Sturmian bounds for H₇⁶⁺ as a piece of the triangular lattice

Nuclei 1–7, each of charge 1, are fixed in the xy plane at (0,1), (1,0), (1,2), (3,0), (3,2), (5,0) and (5,2), with x in units of 1 and y in units of √3. An electron in ℝ³, at distances r₁, …, r₇ from them, has H = −½Δ − 1/r₁ − … − 1/r₇ in atomic units. We enclose its ground energy E.

Bounds are rounded outwards (lower ones down, upper ones up), and the ratios Mv/v up for E's lower bound and down for its upper one. Gaps and percentages of −E come from the printed bounds.

The point group C₂v makes the sites within {2,3}, {4,5} and {6,7} equivalent. The table gives the distances Rᵢⱼ, the potential of the other charges Zⱼ, and ⟨H⟩ (rounded up) in each nucleus's own 1s orbital. Distances, overlaps and matrices are shown rounded, but used unrounded.
site | to 1 | to 2 | to 3 | to 4 | to 5 | to 6 | to 7 | Σ Zⱼ/Rᵢⱼ | 1s energy
1 | 0 | 2 | 2 | 3.46 | 3.46 | 5.29 | 5.29 | 1.96 | −2.39
2 | 2 | 0 | 3.46 | 2 | 4 | 4 | 5.29 | 1.98 | −2.42
4 | 3.46 | 2 | 4 | 0 | 3.46 | 2 | 4 | 2.08 | −2.51
6 | 5.29 | 4 | 5.29 | 2 | 4 | 0 | 3.46 | 1.67 | −2.13
Site 4 gives E ≤ −2.51, and merging all 7 units of charge gives E ≥ −24.5.

In the inner product of −½Δ + k²/2, k/rᵢ = Σₙ Pᵢₙ/n, where Pᵢₙ projects on the n² Sturmians of shell n about site i (hydrogen orbitals, all with exponent k). So H ≥ −k²/2 exactly when K = Σ ZᵢPᵢₙ/n is at most k (Birman–Schwinger). Past shell N, replacing 1/n by 1/(N+1) raises K and gives a lower bound on E, while replacing it by 0 gives an upper bound. As Σₙ Pᵢₙ = 1, either leaves a finite matrix.

For N = 1, K ≤ 3.5 + ½Σ ZᵢPᵢ₁, and that sum's nonzero eigenvalues are those of Mᵢⱼ = S(Rᵢⱼ)Zⱼ, with the overlap S(R) = (1+kR)e^(−kR). For a positive v, the top one lies between the least and greatest (Mv)ᵢ/vᵢ (Collatz–Wielandt). At k = 4.1, S(2) = 0.0025 and the rest are under 0.0005. With v = 1 the greatest ratio is 1.006. So K ≤ 3.5 + 1.006/2 ≤ 4.1, and E ≥ −8.405.
For the upper bound, K ≥ Σ ZᵢPᵢ₁. At k = 1.45, S(2) = 0.215, S(3.46) = 0.040, S(4) = 0.021 and S(5.29) = 0.0040. Here are M, with its columns summed over equivalent sites, and a v:
M | 1 | 2,3 | 4,5 | 6,7 | v | Mv/v
1 | 1 | 0.429 | 0.079 | 0.008 | 6 | 1.499
2 | 0.215 | 1.040 | 0.235 | 0.025 | 6 | 1.462
4 | 0.040 | 0.235 | 1.040 | 0.235 | 5 | 1.510
6 | 0.004 | 0.025 | 0.235 | 1.040 | 3 | 1.488
So K reaches 1.462 ≥ 1.45, and E ≤ −1.05125.

More shells, with k tuned, give these bounds in interval arithmetic. Only functions invariant under C₂v are needed, as the ground state is positive.
N | functions | tail 7/(N+1) | lower | upper | gap/(−E) | time
1 | 4 | 7/2 | −8.02 | −1.08 | 250% | 30 ms
2 | 15 | 7/3 | −4.58 | −1.52 | 110% | 30 ms
3 | 37 | 7/4 | −3.41 | −1.97 | 52% | 30 ms
4 | 73 | 7/5 | −3.01 | −2.33 | 25% | 40 ms
6 | 202 | 1 | −2.82 | −2.67 | 5.4% | 0.1 s
8 | 430 | 7/9 | −2.791 | −2.751 | 1.4% | 0.2 s
12 | 1295 | 7/13 | −2.782 | −2.770 | 0.43% | 2.8 s
14 | 1988 | 7/15 | −2.7799 | −2.7730 | 0.25% | 7.1 s
From N = 8 to 14 the gap falls like N^−3.1. The upper bound passes site 4's −2.51 by N = 6. An uncertified Ritz calculation in 337 Gaussians gives −2.7773.

A cut only misprices the weight beyond it. Here, uncertified, are the N = 14 trial state's weights ⟨Pᵢₙ⟩ in percent, the Gaussians' ⟨1/rᵢ⟩ = −∂E/∂Zᵢ, and the same derivative of the N = 2 lower bound.
site | n=1 | 2 | 3 | 4 | 5 | 6 | 7 | n>7 | ⟨1/rᵢ⟩ | at N=2
1 | 11.9 | 18.8 | 23.7 | 21.3 | 12.9 | 5.9 | 2.2 | 3.3 | 0.540 | 1.48
2 | 12.6 | 18.9 | 22.6 | 19.9 | 12.7 | 7.2 | 2.8 | 3.3 | 0.544 | 1.40
4 | 13.0 | 16.0 | 19.2 | 20.5 | 17.0 | 8.6 | 2.2 | 3.5 | 0.529 | 1.21
6 | 1.2 | 3.6 | 9.8 | 17.2 | 20.8 | 20.0 | 14.1 | 13.3 | 0.297 | 1.02
So ⟨−½Δ⟩ ≈ −2.777 + 0.540 + 2×0.544 + 2×0.529 + 2×0.297 ≈ 0.50. Cutting only some sites from 8 shells to 2 drops the lower bound from −2.791 to −3.314 for {6,7} (19% of −E), −3.074 for {4,5} (10%), −3.047 for {2,3} (9.2%) and −2.913 for {1} (4.4%).

Multiplying every length by t, at N = 8, with the nuclear repulsion U ≥ 6.699/t:
t | E | gap/(−E) | E + U at least
0.25 | [−8.0377, −8.0281] | 0.12% | 18.7
0.5 | [−4.845, −4.829] | 0.33% | 8.55
0.75 | [−3.519, −3.493] | 0.74% | 5.41
1 | [−2.791, −2.751] | 1.5% | 3.90
1.25 | [−2.336, −2.271] | 2.9% | 3.02
1.5 | [−2.031, −1.931] | 5.2% | 2.43
2 | [−1.68, −1.47] | 14% | 1.66
E rises with t (Lieb–Simon), so each row's lower bound holds out to the next, starting from −24.5 at t = 0. That keeps E + U above hydrogen's −0.5 for all t ≤ 2.